The three lowest D levels of four bosons on a centre of charge 18, by Lehmann's method

Four identical spinless bosons of unit mass and charge −1 move around a fixed charge Z = 18. In the continuum and in atomic units, H = Σᵢ(pᵢ²/2 − 18/rᵢ) + Σᵢ<ⱼ 1/rᵢⱼ. The sector D has L = 2 and even parity, with multiplets at E₁ ≤ E₂ ≤ …. Enclose E₁, E₂ and E₃.

Bounds and ranges are rounded outwards (lower ends down, upper ends up), with c and η rounded up. Gaps and the last table's ranges come from the printed numbers.

For a large nuclear charge Z, first-order perturbation theory gives:
order as Z → ∞ | configuration | energy | at Z = 18
1 | 1s³3d | −(14/9)Z² + 2.2088Z | −464.24
2 | 1s³4d | −(49/32)Z² + 2.0627Z | −459.00
3 | 1s³5d | −(38/25)Z² + 1.9951Z | −456.57
4 | 1s³6d | −(109/72)Z² + 1.9584Z | −455.25

Lehmann's method needs a proved count of the D levels below some ρ. Bazley's inequality 1/r₁₂ ≥ P(P r₁₂ P)⁻¹P gives solvable Hamiltonians below H, where P projects on pairs from a set of hydrogenic and compact Slater-type orbitals. All omitted orbitals of each l are lowered to the first of them (marked ≥) and feel no repulsion, so the lowest state that uses one is infinitely degenerate, and caps every bound.
orbitals | states | cap (core + omitted orbitals) | E₁ ≥ | E₂ ≥ | E₃ ≥ | E₄ ≥
no repulsion | – | – | −504 | −496.125 | −492.48 | −490.5
1s, 3d–6d | 290 | S + ≥7d at −464.622 | −474.036 | −468.511 | −465.939 | −464.622
1s, 3d–6d + 2 compact | 454 | S + ≥7d at −458.939 | −468.357 | −462.830 | −460.257 | −458.939
1s, 3d–6d + 5 compact | 1392 | S + ≥7d at −457.548 | −466.954 | −461.434 | −458.865 | −457.548
1s, 3d–7d + 5 compact | 2322 | S + ≥8d at −456.773 | −466.944 | −461.421 | −458.850 | −457.448
1s, 3d–7d + 9 compact | 6727 | S + ≥8d at −456.370 | −466.512 | −461.002 | −458.440 | −457.042
1s, 3d–7d + 25 compact | 113663 | S + ≥8d at −456.003 | −466.047 | −460.574 | −458.041 | −456.662

From above, 500 Gaussians exp(−Σ aᵢⱼ rᵢ·rⱼ) times (uₓ + iu_y)(vₓ + iv_y), with u and v linear in the rᵢ, projected on D, give E₁ ≤ −465.55201, E₂ ≤ −460.0842 and E₃ ≤ −457.5535. E₁ and E₂ are at least 4.9 apart; E₂ and E₃ are at least 2.0 apart; E₃ and E₄ are at least 0.89 apart. So exactly three levels lie below ρ = −456.662.

If (H − x)(H − ρ)/(H + c) is negative on a j-dimensional trial space, with H + c > 0, at least j levels lie between x and ρ. For normalized Ritz vectors ψᵢ with values Uᵢ, the inverse is needed only on Rᵢ = (H − Uᵢ)ψᵢ, and only from above (Goerisch). Split H into kinetic and potential energy, T + V. In this sector H ≥ −466.047, so a dilation gives 0.88T + V ≥ −466.047/0.88. Hence H + c ≥ 0.12(T + 40) for c = 534.4 ≥ 0.12 × 40 + 466.047/0.88. Heat kernels then give a matrix η ≥ ⟨Rᵢ,(T + 40)⁻¹Rⱼ⟩. As (ρ + c)/0.12 ≤ 648, level i loses about 648ηᵢᵢ/(ρ − Uᵢ) while that is well below the spacings. Otherwise a higher vector's loss can drag down the levels beneath it. The proved bounds solve the whole 3×3 problem, in ball arithmetic.
25 Gaussians (7.7 s):
  U₁ = −465.161, ‖R₁‖² = 23800, η₁₁ = 0.318, proved E₁ ≥ −519.0
  U₂ = −459.745, ‖R₂‖² = 19000, η₂₂ = 0.287, proved E₂ ≥ −492.5
  U₃ = −457.244, ‖R₃‖² = 19500, η₃₃ = 0.275, proved E₃ ≥ −482.7
70 Gaussians (37 s):
  U₁ = −465.527, ‖R₁‖² = 8350, η₁₁ = 0.0246, proved E₁ ≥ −472.89
  U₂ = −460.055, ‖R₂‖² = 8110, η₂₂ = 0.0233, proved E₂ ≥ −467.27
  U₃ = −457.521, ‖R₃‖² = 8090, η₃₃ = 0.0249, proved E₃ ≥ −463.86
200 Gaussians (190 s):
  U₁ = −465.5508, ‖R₁‖² = 1710, loss ≈ 648 × 0.00127/8.89 = 0.093, proved E₁ ≥ −465.6441
  U₂ = −460.083, ‖R₂‖² = 2060, loss ≈ 648 × 0.00125/3.42 = 0.24, proved E₂ ≥ −460.334
  U₃ = −457.552, ‖R₃‖² = 2100, loss ≈ 648 × 0.00168/0.890 = 1.2, proved E₃ ≥ −458.74
500 Gaussians (1300 s):
  U₁ = −465.55201, ‖R₁‖² = 376, loss ≈ 648 × 7.20×10⁻⁵/8.89 = 0.0052, proved E₁ ≥ −465.55727
  U₂ = −460.0842, ‖R₂‖² = 414, loss ≈ 648 × 7.82×10⁻⁵/3.42 = 0.015, proved E₂ ≥ −460.0991
  U₃ = −457.5535, ‖R₃‖² = 634, loss ≈ 648 × 1.24×10⁻⁴/0.892 = 0.090, proved E₃ ≥ −457.6431

Lower bounds with 500 Gaussians, and gaps relative to binding energies of about 12.5, 7.03 and 4.50:
method | E₁ | E₂ | E₃
comparison Hamiltonian | −466.047 (4.0%) | −460.574 (7.0%) | −458.041 (11%)
Lehmann without the weight 1/(H + c) | −1169 (5600%) | −582 (1700%) | −507.6 (1100%)
one vector, ρ = the next comparison level | −465.56089 (0.071%) | −460.1086 (0.35%) | −457.6431 (2.0%)
one vector, ρ = the bound just proved for the level above | −465.56018 (0.065%) | −460.1047 (0.29%) | −457.6431 (2.0%)
all three vectors together | −465.55727 (0.042%) | −460.0991 (0.21%) | −457.6431 (2.0%)
For E₁, moving ρ from −460.574 to −456.662 by including the higher vectors narrows the gap by a factor of 1.7.

The D continuum starts at the lowest S level of three bosons, which a separate calculation puts in [−453.0545, −453.0544]. The best enclosures follow, with each binding energy also written as 112.5/ν². The last two columns are the trial states', and uncertified.
i | Eᵢ | Eᵢ − E₁ | binding | ν | ⟨Σrᵢ⟩ | repulsion
1 | [−465.55727, −465.55201] | 0 | [12.4975, 12.5029] | [2.99965, 3.00031] | 0.961 | 37.14
2 | [−460.0991, −460.0842] | [5.452, 5.474] | [7.029, 7.045] | [3.9960, 4.0007] | 1.66 | 34.95
3 | [−457.6431, −457.5535] | [7.908, 8.004] | [4.499, 4.589] | [4.951, 5.001] | 2.56 | 33.94